Certified correlations of a spin-(½, 1) Heisenberg strip with two sites, one hexagon and two heptagons per cell

Each cell n ∈ ℤ has spins aₙ and bₙ of lengths ½ and 1 (ħ = 1), and

H = Σₙ [aₙ·bₙ₊₁ + bₙ·aₙ₊₂ + 0.5 aₙ·aₙ₊₂].

Bound the mean of O = aₙ·bₙ, averaged over n, in every ground state, and then other correlations.

Bounds are rounded outwards (lower ones down, upper ones up). Widths come from the printed bounds.

The spectrum of O runs from −1 to 0.5. A matrix-product state of bond dimension χ = 48 has energy at most U = −1.4899 per cell. A ground state of H is a trial state for H + tΣₙO, so if that operator's energy is at least L(t), then t⟨O⟩ ≥ L(t) − U.

For t = 1, that operator is the sum of the translates of

K = 0.15 a₂·b₃ + 0.85 a₃·b₄ + 0.8 b₁·a₃ + 0.2 b₂·a₄ + 0.5 a₂·a₄ + 0.2 a₂·b₂ + 0.65 a₃·b₃ + 0.15 a₄·b₄.

The lowest sectors of K begin at −1.931 for total spin 3/2, −1.930 for 5/2 and −1.923 for 7/2. So ⟨O⟩ ≥ (−1.931 + 1.4899)/1 ≥ −0.442.

For t = −2, take

K = 0.3 a₂·b₃ + 0.7 a₃·b₄ + 0.8 b₁·a₃ + 0.2 b₂·a₄ + 0.5 a₂·a₄ − 0.3 a₂·b₂ − 0.9 a₃·b₃ − 0.8 a₄·b₄.

The lowest sectors of K begin at −2.4063 for total spin ½, −2.348 for 3/2 and −2.126 for 5/2. So ⟨O⟩ ≤ (−2.407 + 1.4899)/(−2) ≤ 0.459.

Averaged over translations, any state's density matrix on the consecutive sites a₁, b₁, a₂, b₂, a₃, b₃, a₄, b₄, a₅ (written a₁…a₅) has equal marginals on its first and last seven spins. Minimizing the energy over all such matrices, at round values of t picked with hindsight from the optimization below, gives:

t | L(t) | ⟨O⟩
−2 | −2.215 | ≤ 0.363
−1 | −1.835 | ≤ 0.346
−0.5 | −1.675 | ≤ 0.371
0.1 | −1.5238 | ≥ −0.339
0.2 | −1.5155 | ≥ −0.128
0.5 | −1.604 | ≥ −0.229

With t optimized for each side, and shown rounded, the interval closes as follows. Each row rests on separate certificates, which are not printed. Widths are fractions of the operator's spectral range.

best cluster tried of each length, by L(0) | L(0) | best t (lower, upper) | ⟨O⟩ | width | time
a₁…a₃ | −2.032 | 1.37, −6.6 | −0.784 to 0.473 | 84% | 0.06 s
a₁…b₃ | −2.027 | 1.697, −5.8 | −0.664 to 0.466 | 75% | 0.1 s
b₁…b₄ | −1.650 | 0.513, −2.2 | −0.363 to 0.416 | 52% | 0.3 s
a₁…b₄ | −1.553 | 0.1898, −1.06 | −0.153 to 0.354 | 34% | 0.8 s
a₁…a₅ | −1.546 | 0.1705, −1.01 | −0.122 to 0.345 | 31% | 4 s

Without any U, a₁…a₅ allows −1 to 0.5; with U = −1.062 (χ = 1), −0.763 to 0.496; with U = −1.199 (χ = 2), −0.660 to 0.475; with U = −1.337 (χ = 4), −0.508 to 0.436; with U = −1.4804 (χ = 8), −0.175 to 0.354.

The same method bounds other means. The last two columns, from the density matrix that gives L(0) and from the trial state, are uncertified.

operator | spectral range | proved on a₁…a₅ | width | at L(0) | trial state
aₙ·bₙ₊₁ | 1.5 | −0.893 to −0.539 | 24% | −0.743 | −0.721
aₙ·aₙ₊₂ | 1 | −0.233 to 0.021 | 25% | −0.119 | −0.097
aₙ·bₙ | 1.5 | −0.122 to 0.345 | 31% | 0.223 | 0.177
aₙ·aₙ₊₁ | 1 | −0.157 to 0.053 | 21% | −0.072 | −0.065
bₙ·bₙ₊₁ | 3 | −0.792 to 0.492 | 43% | −0.524 | −0.408
bₙ·bₙ₊₂ | 3 | −1.084 to 0.424 | 50% | −0.702 | −0.442
aₙ·bₙ₊₂ | 1.5 | −0.283 to 0.384 | 44% | 0.155 | 0.146
aₙ·aₙ₊₃ | 1 | −0.018 to 0.25 | 27% | 0.244 | 0.185
bₙ·bₙ₊₃ | 3 | 0.687 to 1 | 10% | 0.985 | 0.863

These averages over n have consequences. The spins aₙ and bₙ₊₁ are entangled for at least some n, as −0.539 < −0.5, the limit for separable states. The signs of ⟨aₙ·aₙ₊₂⟩, ⟨aₙ·bₙ⟩, ⟨aₙ·aₙ₊₁⟩, ⟨bₙ·bₙ₊₁⟩, ⟨bₙ·bₙ₊₂⟩, ⟨aₙ·bₙ₊₂⟩ and ⟨aₙ·aₙ₊₃⟩ stay open.